A sum of squares for an Ising model with transverse fields on some sites on a sawtooth ring of three triangles

Each site has a spin ½ with Pauli matrices X, Y, Z, and a string is a product of these. Enclose the lowest eigenvalue E₀ of
  (a) H = Z₁Z₂ + Z₁Z₃ + Z₁Z₅ + Z₁Z₆ + Z₂Z₃ + Z₃Z₄ + Z₃Z₅ + Z₄Z₅ + Z₅Z₆ − X₁ − X₅ − X₆
  (b) H = −2Z₁Z₂ − 4Z₁Z₃ − 4Z₁Z₅ − 2Z₁Z₆ − 2Z₂Z₃ − 2Z₃Z₄ − 4Z₃Z₅ − 2Z₄Z₅ − 2Z₅Z₆ − X₁ − 2X₃ − X₅

Bounds are rounded outwards (lower ones down, upper ones up). Unless stated otherwise, percentages come from the rounded numbers as printed.

(a) Giving each term its own lowest eigenvalue, E₀ ≥ −12. The aim is to write the energy as a constant plus squares A†A, whose means cannot be negative. H is unchanged by the site permutation (1 5)(2 4). Average the ground state over the group that this generates, and write ≃ between operators that then have equal means. Then H ≃ 2Z₁Z₂ + 2Z₁Z₃ + Z₁Z₅ + 2Z₁Z₆ + 2Z₂Z₃ − 2X₁ − X₆. In A†A, two strings with real coefficients leave a cross term only if they commute, and a relative factor i reverses that. Take
  A₁ = 8 + 4Z₁Z₅ − 11X₅ + 2X₆ + 3iY₅Z₆
    A₁†A₁ = 214 + 64Z₁Z₅ − 176X₅ + 32X₆ + 16Z₁Z₅X₆ + 24Z₁X₅Z₆ − 44X₅X₆ + 66Z₅Z₆ + 12Y₅Y₆ ≃ 214 + 64Z₁Z₅ − 176X₁ + 32X₆ + 16Z₁Z₅X₆ + 24Z₁X₅Z₆ − 44X₁X₆ + 66Z₁Z₆ + 12Y₁Y₆
  A₂ = 10 + 2Z₁Z₅ + 2Z₁Z₆ + 4Z₅Z₆ − 3X₁ − 8X₆ + 2iZ₁Y₆
    A₂†A₂ = 201 + 56Z₁Z₅ + 88Z₁Z₆ + 88Z₅Z₆ − 60X₁ − 152X₆ − 16Z₁Z₅X₆ − 24X₁Z₅Z₆ + 48X₁X₆ − 12Y₁Y₆ ≃ 201 + 56Z₁Z₅ + 176Z₁Z₆ − 60X₁ − 152X₆ − 16Z₁Z₅X₆ − 24Z₁X₅Z₆ + 48X₁X₆ − 12Y₁Y₆
  A₃ = 1 + Z₁Z₂ + Z₁Z₃ + Z₂Z₃
    A₃² = 4 + 4Z₁Z₂ + 4Z₁Z₃ + 4Z₂Z₃
Let W = A₁†A₁ + A₂†A₂ + 60A₃², and compare it with the energy term by term:
operator | coefficient in W | in 120H
Z₁Z₂ | 60·4 = 240 | 240
Z₁Z₃ | 60·4 = 240 | 240
Z₁Z₅ | 64 + 56 = 120 | 120
Z₁Z₆ | 66 + 176 = 242 | 240
Z₂Z₃ | 60·4 = 240 | 240
X₁ | −176 − 60 = −236 | −240
X₆ | 32 − 152 = −120 | −120
Z₁Z₅X₆ | 16 − 16 = 0 | 0
Z₁X₅Z₆ | 24 − 24 = 0 | 0
X₁X₆ | −44 + 48 = 4 | 0
Y₁Y₆ | 12 − 12 = 0 | 0
1 | 214 + 201 + 60·4 = 655 | 0
So 120H ≃ W − 655 − 2Z₁Z₆ − 4X₁ − 4X₁X₆. As ⟨W⟩ ≥ 0 and no string's mean exceeds 1 in size, E₀ ≥ (−655 − 2 − 4 − 4)/120 = −133/24 ≥ −5.5417.

For an upper bound, take these blocks side by side (unnormalized, with Z = 1 on ↑):
  |↑↑↑⟩ + 2|↑↑↓⟩ + 2|↑↓↑⟩ + 2|↑↓↓⟩ + 2|↓↑↑⟩ + 2|↓↑↓⟩ + 2|↓↓↑⟩ + |↓↓↓⟩ on sites 1, 5 and 6, with ⟨X₁⟩ = ⟨X₅⟩ = ⟨X₆⟩ = 12/13, ⟨Z₁⟩ = ⟨Z₅⟩ = 0, ⟨Z₁Z₅⟩ = ⟨Z₁Z₆⟩ = ⟨Z₅Z₆⟩ = −3/13
  |↓↑↓⟩ on sites 2, 3 and 4, with ⟨Z₂⟩ = ⟨Z₄⟩ = ⟨Z₂Z₃⟩ = ⟨Z₃Z₄⟩ = −1, ⟨Z₃⟩ = 1
A term's mean is the product of its parts' means in the blocks. This gives ⟨H⟩ = −3/13 − 3/13 − 1 − 1 − 3/13 − 12/13 − 12/13 − 12/13 = −71/13 ≤ −5.4615.

Hence −5.5417 ≤ E₀ ≤ −5.4615, a gap of 1.5% of the trial energy's depth below the spectrum's mean (at 0). Numerically (uncertified) E₀ ≈ −5.4641, so the lower bound has 97% of the slack. Of the unrounded lower bound's slack in the ground state, in shares rounded to add up, the squares in turn hold 19%, 47%, 0%, and the leftover terms 34%.

(b) Term by term, E₀ ≥ −28. Average as before. Then H ≃ −4Z₁Z₂ − 8Z₁Z₃ − 4Z₁Z₅ − 4Z₁Z₆ − 4Z₂Z₃ − 2X₁ − 2X₃. Take
  A₁ = 6Z₁Z₃ − Z₂Z₃ − 2Z₃Z₅ − iY₁Z₃ − 3Z₃Z₆
    A₁†A₁ = 51 − 12Z₁Z₂ − 24Z₁Z₅ − 12X₁ − 36Z₁Z₆ + 4Z₂Z₅ + 6Z₂Z₆ + 12Z₅Z₆ ≃ 51 − 12Z₁Z₂ − 24Z₁Z₅ − 12X₁ − 24Z₁Z₆ + 4Z₁Z₄ + 6Z₂Z₆
  A₂ = 6Z₂Z₃ − iZ₂Y₃ − 6Z₂Z₄
    A₂†A₂ = 73 − 12X₃ − 72Z₃Z₄ ≃ 73 − 12X₃ − 72Z₂Z₃
  A₃ = 6Z₁ − 6Z₃ + iY₃
    A₃†A₃ = 73 − 72Z₁Z₃ − 12X₃
Let W = 3A₁†A₁ + A₂†A₂ + 2A₃†A₃:
operator | in W | in 18H
Z₁Z₂ | 3·(−12) = −36 | −72
Z₁Z₃ | 2·(−72) = −144 | −144
Z₁Z₅ | 3·(−24) = −72 | −72
Z₁Z₆ | 3·(−24) = −72 | −72
Z₂Z₃ | −72 | −72
X₁ | 3·(−12) = −36 | −36
X₃ | −12 + 2·(−12) = −36 | −36
Z₁Z₄ | 3·4 = 12 | 0
Z₂Z₆ | 3·6 = 18 | 0
1 | 3·51 + 73 + 2·73 = 372 | 0
So 18H ≃ W − 372 − 36Z₁Z₂ − 12Z₁Z₄ − 18Z₂Z₆. Thus E₀ ≥ (−372 − 36 − 12 − 18)/18 = −73/3 ≥ −24.3334.

For an upper bound, start from the uniform mixture with Z₁Z₂ = X₃ = Z₁Z₅ = Z₄Z₅ = Z₁Z₆ = 1. With c = cos θ and s = sin θ, U = exp(iθG/2) has U†PU = cP + i·sPG if P anticommutes with G. Apply U in turn for
  G = Y₃Z₅, c₁ = 3/5, s₁ = 4/5
  G = Y₃Z₄, c₂ = 15/17, s₂ = 8/17
Only products of the fixed strings have nonzero means in the starting state, so ⟨Z₁Z₂⟩ = ⟨Z₁Z₅⟩ = ⟨Z₁Z₆⟩ = ⟨Z₄Z₅⟩ = ⟨Z₅Z₆⟩ = 1, ⟨Z₁Z₃⟩ = ⟨Z₂Z₃⟩ = ⟨Z₃Z₄⟩ = ⟨Z₃Z₅⟩ = s₁c₂ + c₁s₂ = 84/85, ⟨X₁⟩ = ⟨X₅⟩ = 0, ⟨X₃⟩ = c₁c₂ − s₁s₂ = 13/85. This gives ⟨H⟩ = −2 − 4·(84/85) − 4 − 2 − 2·(84/85) − 2·(84/85) − 4·(84/85) − 2 − 2 − 2·(13/85) = −2054/85 ≤ −24.1647.

Hence −24.3334 ≤ E₀ ≤ −24.1647, a gap of 0.70% of the trial energy's depth below the spectrum's mean (at 0). Numerically E₀ ≈ −24.2494, so the upper bound has 50% of the slack. The squares hold 55%, under 1%, 34%, and the leftover terms 11%.